Cutting a C₂₂H₁₄ hydrocarbon with one square, three hexagons and one octagon into fragments: lower bounds in the Hubbard model

The molecule is C₂₂H₁₄, with the SMILES C1=CC=CC2=CC3=CC4=C5C=CC=CC5=C4C=C3C=C2C=C1. Its 22 carbons, numbered in that order, have one π orbital each, and the 26 bonds are 1–2–…–22, 1–22, 5–20, 7–18, 9–16 and 10–15. The Hamiltonian is H = −t Σ hᵢⱼ + U Σ nᵢ↑nᵢ↓, where hᵢⱼ = Σσ (c†ᵢσ cⱼσ + h.c.) hops along a bond. Here t = 1 and U = 2, so energies are in units of t.

We bound E₀, the lowest energy of this finite lattice model with 22 π electrons, using interacting pieces of at most six atoms.

Bounds are rounded outwards (lower ones down, upper ones up), unless marked “about”. Gaps and percentages come from the printed numbers.

From above, the best determinant found, which breaks spin symmetry with |n↑ − n↓| up to 0.46, gives −19.196 and a matrix-product state of bond dimension 300 gives E₀ ≤ −20.581, with a hopping energy of −28.5. For a lower bound, put xᵢ = nᵢ − 1 and qᵢ = xᵢ²/2. Since Σxᵢ = 0, the on-site terms equal 2Σqᵢ. If H is cut into pieces, E₀ is at least the sum of their lowest eigenvalues, each taken over all electron numbers N and spins S (Anderson's bound).

Start with the stars (an atom and its neighbours). Each term is shared equally among those of the 22 pieces that contain it. Like pieces share a row.

piece | how many | N, S | energy ≥
−(1/2)(h₁₂ + h₂₃) + (2/3)(q₁ + q₂ + q₃) | 6 | 3, 1/2 | −1.0513
−(1/2)(h₃₄ + h₄₅) + (2/3)(q₃ + q₄) + (1/2)q₅ | 4 | 3, 1/2 | −1.0743
−(1/2)(h₄₅ + h₅₆ + h₅,₂₀) + (2/3)(q₄ + q₆) + (1/2)(q₅ + q₂₀) | 4 | 4, 1 | −1.3877
−(1/2)(h₅₆ + h₆₇) + (1/2)(q₅ + q₇) + (2/3)q₆ | 4 | 3, 1/2 | −1.0971
−(1/2)(h₈₉ + h₉,₁₀ + h₉,₁₆) + (2/3)q₈ + (1/2)(q₉ + q₁₀ + q₁₆) | 4 | 4, 1 | −1.4061

So E₀ ≥ −6×1.0513 − 4×1.0743 − 4×1.3877 − 4×1.0971 − 4×1.4061 = −26.1686. The pieces' ground states disagree: ⟨h₁₀,₁₁⟩ is 1.09 in {9, 10, 11, 15} but 1.41 in {10, 11, 12} (the symmetry-averaged trial state has 1.28), and ⟨q₉⟩ is 0.116 in {9, 10, 11, 15} but 0.220 in {8, 9, 10, 16} (the trial state has 0.186). Moving a little of a term to the piece where it contributes the higher energy raises the sum.

The next table tunes the shares, then adds a free-electron piece that spans the whole graph (its minimum is −Σ|one-electron levels|), and then lets overlapping pieces trade terms Sᵢ·Sⱼ, xᵢxⱼ and longer hops that cancel in the sum. A linking piece is a bond that those rings miss, with its neighbours if that makes at most six.

pieces | how many | atoms in each | equal | tuned | free piece | trades | gap/hopping energy | seconds
bonds | 26 | 2 | −42.18 | −42.16 | −27.41 | −27.41 | 24% | 3.6
stars | 22 | 3–4 | −26.17 | −24.13 | −23.67 | −23.62 | 11% | 4.1
connected triples | 38 | 3 | −28.83 | −27.40 | −24.52 | −24.46 | 14% | 7.6
squares and hexagons with linking pieces | 11 | 4–6 | −26.37 | −24.50 | −23.44 | −22.83 | 7.9% | 16
connected sets of four | 61 | 4 | −28.81 | −23.96 | −23.47 | −22.56 | 6.9% | 46
bonds with all their neighbours | 26 | 4–6 | −26.26 | −23.62 | −23.19 | −21.70 | 3.9% | 65

For the bonds with all their neighbours, the three steps remove 46%, 8% and 26% of the equal shares' gap. The connected sets of four end above the squares and hexagons with linking pieces, although the latter have up to six atoms. Without the free piece, the tuned bonds do worse than simply dropping U, which gives about −30.04.

Here is a whole certificate on the squares and hexagons with linking pieces, with the shares from the column “free piece” rounded. Two pieces are left with no terms. Copies are images under the twofold symmetry of H. A piece's slack is its mean in the symmetry-averaged trial state less its bound.

piece | copies | N, S | energy ≥ | slack
−0.15h₁₂ − 0.5h₂₃ − 0.4h₃₄ − 0.2q₁ + 1.15q₂ + 1.75q₃ + 0.6q₄ | 2 | 4, 0 | −0.836 | 0.137
−0.35h₁₂ − 0.15(h₁,₂₂ + h₂₃) + 1.05(q₁ + q₂) + 0.1(q₃ + q₂₂) | 1 | 4, 0 | −0.484 | 0.099
−0.25h₃₄ − 0.55h₄₅ − 0.45h₅₆ − 0.3h₅,₂₀ + 0.15q₃ + 1.4q₄ + 2.15q₅ + 0.45q₆ − 0.1q₂₀ | 2 | 4, 0 or 6, 0 | −1.135 | 0.199
−0.2(h₅₆ + h₁₉,₂₀) + 0.05h₅,₂₀ − 0.45(h₆₇ + h₁₈,₁₉) − 0.35h₇,₁₈ − 0.05(q₅ + q₂₀) + 1.55(q₆ + q₇ + q₁₈ + q₁₉) | 1 | 6, 0 | −1.107 | 0.477
−0.4(h₇₈ + h₁₇,₁₈) − 0.1h₇,₁₈ − 0.55(h₈₉ + h₁₆,₁₇) − 0.25h₉,₁₆ + 0.45(q₇ + q₁₈) + 2(q₈ + q₁₇) + 1.65(q₉ + q₁₆) | 1 | 6, 0 | −1.547 | 0.398
−0.15(h₉,₁₀ + h₉,₁₆ + h₁₅,₁₆) − 0.1h₁₀,₁₅ + 0.35(q₉ + q₁₆) + 0.25(q₁₀ + q₁₅) | 1 | 4, 0 | −0.397 | 0.204
−0.6(h₁₀,₁₁ + h₁₄,₁₅) − 0.2h₁₀,₁₅ − 0.8(h₁₁,₁₂ + h₁₃,₁₄) − 0.9h₁₂,₁₃ + 1.75(q₁₀ + q₁₅) + 2(q₁₁ + q₁₂ + q₁₃ + q₁₄) | 1 | 6, 0 | −2.999 | 0.284
−0.35(h₁₂ + h₁,₂₂ + h₂₃ + h₃₄ + h₅₆ + h₁₉,₂₀ + h₂₁,₂₂) − 0.45(h₄₅ + h₅,₂₀ + h₈₉ + h₁₆,₁₇ + h₂₀,₂₁) − 0.55(h₆₇ + h₇,₁₈ + h₁₈,₁₉) − 0.6(h₇₈ + h₉,₁₆ + h₁₇,₁₈) − 0.85(h₉,₁₀ + h₁₅,₁₆) − 0.4(h₁₀,₁₁ + h₁₄,₁₅) − 0.7h₁₀,₁₅ − 0.2(h₁₁,₁₂ + h₁₃,₁₄) − 0.1h₁₂,₁₃ | 1 | free | −13.089 | 0.851

So E₀ ≥ −2×0.836 − 0.484 − 2×1.135 − 1.107 − 1.547 − 0.397 − 2.999 − 13.089 = −23.565. The slacks of all copies add up to 2.985, which is this certificate's gap up to rounding, and 29% of that lies in the free piece. The best entry in the table of all the cuts gives −21.70 ≤ E₀ ≤ −20.581.